Weighted clusters for the spin-1 XXZ model on a modulated square-octagon lattice, J = (1, −0.2, 0.4), Δ = −0.25

Spins 1 sit on an infinite square-octagon lattice with a periodic pattern of couplings. Its 2D cell has four sites (A1 to A4), and A3(1,0) is A3 shifted by (1,0) cells. Each cell's six bonds form three symmetry classes:
class 1, J₁ = 1: A1–A2, A3–A4 (making dimers)
class 2, J₂ = −0.2: A1–A4, A2–A3 (making dimers)
class 3, J₃ = 0.4: A1–A3(1,0), A2–A4(0,1) (making dimers)
H = Σ J (SˣᵢSˣⱼ + SʸᵢSʸⱼ + Δ SᶻᵢSᶻⱼ) counts each bond once, with Δ = −0.25 and ħ = 1. Bound the ground-state energy per site, e.

Bounds are rounded outwards (lower ones down, upper ones up), and the levels in the term-by-term sum down. Unless stated otherwise, gaps and percentages come from the printed numbers.

Let t₁, t₂, t₃ be the means of ⟨SˣSˣ + SʸSʸ⟩ over each class and z₁, z₂, z₃ those of ⟨SᶻSᶻ⟩ over each class. Then e = 0.5 t₁ − 0.1 t₂ + 0.2 t₃ − 0.125 z₁ + 0.025 z₂ − 0.05 z₃. One bond splits by its total Sᶻ, with levels 0.125 ± √2.015625, 0.25, −1, 1, −0.25 in class 1; −0.025 ± √0.080625, −0.05, 0.2, −0.2, 0.05 in class 2; 0.05 ± √0.3225, 0.1, −0.4, 0.4, −0.1 in class 3. Term by term, e ≥ −(1/2) × 1.2948 − (1/2) × 0.309 − (1/2) × 0.5179 > −1.0609.

Any state bounds e from above. These repeat a unit along the given cell vectors, perhaps with commuting or disjoint gates on top, so that interval arithmetic can evaluate them on the infinite lattice.
optimized unit | repeated by | e ≤
four unentangled spins | (1,0) (0,1) | −0.8 + 10⁻⁶
four spins with 6 commuting gates exp(−iθSᶻSᶻ), one a bond, in local axes | (1,0) (0,1) | −0.8375
two 10-site clusters | (2,−3) (1,1) | −0.8434
two 10-site clusters joined by four 3-site and four 2-site gates | (2,−1) (1,2) | −0.8472

For Anderson's cluster bound, spread one cell's total couplings, 2 for t₁, −0.4 for t₂, 0.8 for t₃, −0.5 for z₁, 0.1 for z₂ and −0.2 for z₃, over the matching terms in a cluster, to make an operator W. Averaged over its symmetry copies, ⟨W⟩ = 4e in the ground state, so e ≥ λ/4 for its lowest eigenvalue λ. The weights can be tuned, and other terms added with weights that cancel over equivalent places, since neither changes that average. These are five of 37 clusters tried with tuned weights, each the best trade-off of bound and simplicity in its size range, except III, picked as a weaker contrast:
I, A1 with its three neighbours and one further site: A1, A3(1,0), A2, A4, A4(1,0)
II, a class-3 bond with its four neighbours: A1, A3(1,0), A2, A4(1,0), A4, A2(1,0)
III, a class-2 bond with two of its four neighbours and two further sites: A1, A4, A2(0,−1), A3(1,0), A1(0,−1), A4(1,0)
IV, A1 with its three neighbours and three further sites: A1, A3(1,0), A2, A4, A3, A4(0,1), A4(1,0)
V, A1 with its three neighbours and five further sites: A1, A3(1,0), A2, A4, A3, A2(0,−1), A2(1,0), A4(0,1), A4(1,0)

The table has certified lower bounds on e, with the number of free weights in brackets. The gap is from a row's best bound to the best trial state's energy, relative to that energy's magnitude, 0.8472.
cluster | sites | bonds by class | equal weights | tuned weights | added one- and two-site terms | added three-site terms | gap | seconds
I | 5 | 2+1+1 | −0.8956 | −0.8931 (2) | −0.8901 (10) | −0.8901 (24) | 5.1% | 0.4
II | 6 | 2+2+1 | −0.8830 | none free | −0.8816 (2) | none free | 4.1% | 0.3
III | 6 | 2+1+2 | −0.9223 | none free | −0.9213 (5) | −0.9213 (12) | 8.7% | 0.4
IV | 7 | 3+2+2 | −0.8870 | −0.8750 (8) | −0.8724 (33) | −0.8722 (124) | 3.0% | 21
V | 9 | 3+3+3 | −0.8790 | −0.8698 (12) | −0.8674 (59) | not run | 2.4% | 61
On V, tuned weights close 29% of the gap from −0.8790 and added one- and two-site terms 7.5%. The 5 sites of I beat the 6 of III by 0.0312.

Number the sites of IV from 1 to 7. Each row's terms share its weight evenly.
for | terms | equal weight | mean in a ground state of that W | tuned weight
t₁ | 1–3 | 2/3 | −1.129 | 1.6
t₁ | 2–7 | 2/3 | −1.259 | 0.3
t₁ | 4–5 | 2/3 | −1.246 | 0.1
t₂ | 1–4 | −0.2 | 0.996 | −0.3
t₂ | 3–5 | −0.2 | 0.992 | −0.1
t₃ | 1–2 | 0.4 | −1.002 | 0.7
t₃ | 3–6 | 0.4 | −1.155 | 0.1
z₁ | 1–3 | −1/6 | −0.154 | −0.5
z₁ | 2–7 | −1/6 | −0.282 | 0
z₁ | 4–5 | −1/6 | −0.272 | 0
z₂ | 1–4 | 0.05 | −0.084 | −0.1
z₂ | 3–5 | 0.05 | −0.081 | 0.2
z₃ | 1–2 | −0.1 | −0.091 | −0.4
z₃ | 3–6 | −0.1 | −0.167 | 0.2
Equal weights let t₁ be −1.259 on 2–7 but −1.129 on the equivalent 1–3. Tuning gives these two terms the weights 0.30 and 1.6, and both means become −1.188 in a mixture of the tuned W's lowest states. For total Sᶻ = 0, 1, 2, 3, 4, W's lowest levels are −3.5014, −3.4838, −3.4161, −3.2722, −3.0229, and no other sector goes below the least of them. With these rounded weights, interval Cholesky factorization proves W ≥ −3.5015, so e ≥ −0.8754. The table's −0.8750 comes from a separate certificate, with the weights tuned to seven decimals.

That optimum still tells apart operators that the lattice makes equivalent. Added terms equalize the sets (a), (b) and (c) in turn, each the best of up to four tried, using nine of the 25 further free weights.
set | added terms | mean just before its turn | weight
(a) | (Sᶻ₁)² | 0.470 | −0.03
(a) | (Sᶻ₂)² | 0.476 | 0.1
(a) | (Sᶻ₃)² | 0.467 | −0.06
(a) | (Sᶻ₄)² | 0.477 | 0.07
(a) | (Sᶻ₅)² | 0.474 | −0.01
(a) | (Sᶻ₆)² | 0.387 | −0.1
(a) | (Sᶻ₇)² | 0.456 | 0.03
(b) | SˣSˣ + SʸSʸ on 2–4 | −0.987 | 0.13
(b) | SˣSˣ + SʸSʸ on 5–6 | −1.077 | −0.13
(c) | SˣSˣ + SʸSʸ on 1–6 | 0.999 | 0.17
(c) | SˣSˣ + SʸSʸ on 1–7 | 0.980 | −0.14
(c) | SˣSˣ + SʸSʸ on 2–3 | 0.996 | −0.03
The 14 earlier weights are now 1.75, 0.23, 0.02, −0.14, −0.26, 0.27, 0.53, −0.71, 0.1, 0.11, 0.17, −0.07, 0.12, −0.32. With this rounding, W ≥ −3.4914, so e ≥ −0.8729, a gain of 0.0025. With unrounded weights, the three steps bring 24%, 61% and 15% of the gain. The table's −0.8724 comes from a separate certificate, with all 33 free weights tuned to seven decimals.

The best lower bound is the table's entry for V with added one- and two-site terms, whose certificate isn't printed. So −0.8674 ≤ e ≤ −0.8472, which is 0.0472 to 0.0674 below the unentangled state's −0.8. Quantum Monte Carlo on 1024 sites at temperature 1/20 gives an uncertified −0.8522 ± 0.0003, 75% of the way from the lower bound to the upper.
uncertified mean | optimum of cluster V | best trial state | difference × coefficient in e
t₁ | −1.1843 | −1.1640 | 0.0102
t₂ | 0.9945 | 0.9235 | 0.0071
t₃ | −1.0164 | −0.9910 | 0.0051
z₁ | −0.2024 | −0.1852 | −0.0022
z₂ | −0.0620 | −0.0357 | 0.0007
z₃ | −0.0757 | −0.0609 | −0.0007
The last column adds up to 0.0202, which is cluster V's gap.

Retuning cluster IV, without added terms, at other values of Δ gives these bounds, beside some of its uncertified means:
Δ | e ≥ | z₁ | z₂ | z₃
−0.85 | −0.8277 | −0.08 | −0.14 | −0.07
−0.65 | −0.8386 | −0.13 | −0.11 | −0.08
−0.45 | −0.8545 | −0.17 | −0.09 | −0.08
−0.05 | −0.8997 | −0.24 | −0.06 | −0.09
0.15 | −0.9287 | −0.28 | −0.05 | −0.10
0.55 | −1.0018 | −0.38 | −0.003 | −0.13
Used as a trial state at another Δ, the original ground state has energy e + (0.5 z₁ − 0.1 z₂ + 0.2 z₃)(Δ + 0.25), which can't be below that row's bound. Since e ≤ −0.8472, Δ = 0.55 gives 0.5 z₁ − 0.1 z₂ + 0.2 z₃ ≥ (−1.0018 + 0.8472)/0.8 ≥ −0.194 and Δ = −0.85 gives 0.5 z₁ − 0.1 z₂ + 0.2 z₃ ≤ (−0.8277 + 0.8472)/(−0.6) ≤ −0.032.